A Landau-level droplet of 20 bosons at L = 32 with V₀, V₂ and V₄ repulsion: bounds from smaller clusters

20 bosons in the plane are restricted to one Landau level, with orbitals of angular momentum 0, 1, 2, … and total angular momentum L = 32, which leaves 8,154 states. A pair of relative angular momentum m (even) has the energy V_m = 1 at m = 0, 0.5 at m = 2, 0.25 at m = 4 and 0 beyond. Bound the least interaction energy E.

After allowing for any numerical error, bounds are rounded outwards (lower ones down, upper ones up), the certificate's constant down, and the first term of each S(x) up. Gaps come from the printed numbers.

The energy is Σ V_m n_m, where n_m ≥ 0 is the mean number of pairs with that m, so conditions on the n_m bound it from below. The m of the 190 pairs sum to 20/2 times the part of L that isn't in the centre of mass, so Σ m n_m ≤ 20·32/2 = 320, a mean m ≤ 32/19. The optimum, on the convex hull of V_m, is n₀ = 30 and n₂ = 160, with V₀ = 1 and V₂ = 0.5, so E ≥ 30·1 + 160·0.5 → 110.00.

The guiding-centre structure factor at wave number √x is a mean square. Averaged over directions, that says S(x) = 10 exp(x/2) + Σ n_m L_m(x) ≥ 0, with Laguerre's L_m. With the first term rounded up, that optimum has S(1.5) ≈ 21.18 + 30·1.000 + 160·(−0.875) ≈ −88.8. Imposing it at 19 points up to x = 5 gives 118.79, at n₀ ≈ 65.20, n₂ ≈ 106.79, n₄ ≈ 0.830 and n₆ ≈ 17.18 (rounded afterwards). The rounded certificate is V_m ≥ 0.9016 − 0.158 m + 0.0842 L_m(1.5) + 0.0128 L_m(2) for m = 0, 2, …, 32, so E ≥ 190·0.9016 − 0.158·320 − 0.0842·21.18 − 0.0128·27.19 ≥ 118.61. The unrounded certificate, which isn't printed, proves the stronger 118.79.

Clusters give another bound. Let e_k(M) be the least energy of k particles with angular momentum M. Any k of the 20 have the same energy per pair as the whole, and a mean internal M ≤ 32(k − 1)/19, so the lower convex hull of e_k over all M ≤ 32 bounds that energy. Only M near the mean are listed, but the hull also takes in the others, bounded by diagonalization or by the hull for k − 1.
k = 3, mean M ≤ 64/19: for M = 0 to 8, e₃ ≥ 3, 3, 2.25, 1.875, 1.7812, 1.5468, 1.125, 1.1249, 0.8437. The one internal state at M = 3 has (3 V₀ + 9 V₂)/4. The hull rests on M = 3 and 6, so E ≥ (190/3)·[(50/57)·1.875 + (7/57)·1.125] ≥ 112.91.
k = 4, mean M ≤ 96/19: for M = 1 to 10, e₄ ≥ 5.9999, 5, 4.5, 4, 3.9999, 3.3454, 3.0937, 2.683, 2.4776, 2.3307. The hull rests on M = 4 and 8, so E ≥ (190/6)·[(14/19)·4 + (5/19)·2.683] ≥ 115.69.
k = 5, mean M ≤ 128/19: for M = 2 to 11, e₅ ≥ 8.75, 8.125, 7.5, 6.875, 6.5783, 6.1992, 5.6017, 5.2526, 4.8575, 4.608. The hull rests on M = 5 and 8, so E ≥ (190/10)·[(8/19)·6.875 + (11/19)·5.6017] ≥ 116.61.
k = 6, mean M ≤ 160/19: for M = 4 to 13, e₆ ≥ 12, 11.25, 10.5, 10.3422, 9.5589, 9.022, 8.4837, 8.1176, 7.5616, 7.3401. The hull rests on M = 6 and 10, so E ≥ (190/15)·[(15/38)·10.5 + (23/38)·8.4837] ≥ 117.54.
k = 7, mean M ≤ 192/19: for M = 6 to 15, e₇ ≥ 15.75, 14.875, 14.5311, 13.8513, 13.1247, 12.5534, 11.9673, 11.594, 10.8831, 10.4035. The hull rests on M = 10 and 12, so E ≥ (190/21)·[(18/19)·13.1247 + (1/19)·11.9673] ≥ 118.19.
k = 8, mean M ≤ 224/19: for M = 7 to 16, e₈ ≥ 21, 20, 19.705, 18.8155, 18.0283, 17.3235, 16.7537, 16.0104, 15.4627, 14.8136. The hull rests on M = 8 and 12, so E ≥ (190/28)·[(1/19)·20 + (18/19)·17.3235] ≥ 118.50.

From above, the best single configuration, in the orbitals 1¹⁷ 5³ (exponents are occupations), has n₀, n₂, …, n₁₄ ≈ 78.30, 84.35, 16.29, 9.91, 0.41, 0.74, 0, 0 and, from all its unrounded n_m, E ≤ 124.55. Diagonalization gives 70.68, 89.32, 19.59, 10.16, 0.25, 0.001, 0.0002, 3×10⁻⁷ and E ≤ 120.24.
bound | largest matrix | E ≥ | gap/120.24 | time
pairs | 1 | 110.00 | 8.5% | –
pairs and S(x) | 1 | 118.79 | 1.2% | 10 ms
k = 3 | 10 | 112.91 | 6.1% | 10 ms
k = 4 | 23 | 115.69 | 3.8% | 10 ms
k = 5 | 37 | 116.61 | 3.0% | 10 ms
k = 6 | 110 | 117.54 | 2.2% | 20 ms
k = 7 | 522 | 118.19 | 1.7% | 0.1 s
k = 8 | 186 | 118.50 | 1.4% | 30 ms

For L = 29 to 34, the best of these methods, rerun at each L, put E in [123.54, 125.27], [121.96, 123.60], [120.38, 121.94], [118.79, 120.24], [117.22, 118.69], [115.65, 116.92]. So it falls strictly on reaching L = 31, 32, 33 and 34, where the lowest state can't be a centre-of-mass excitation.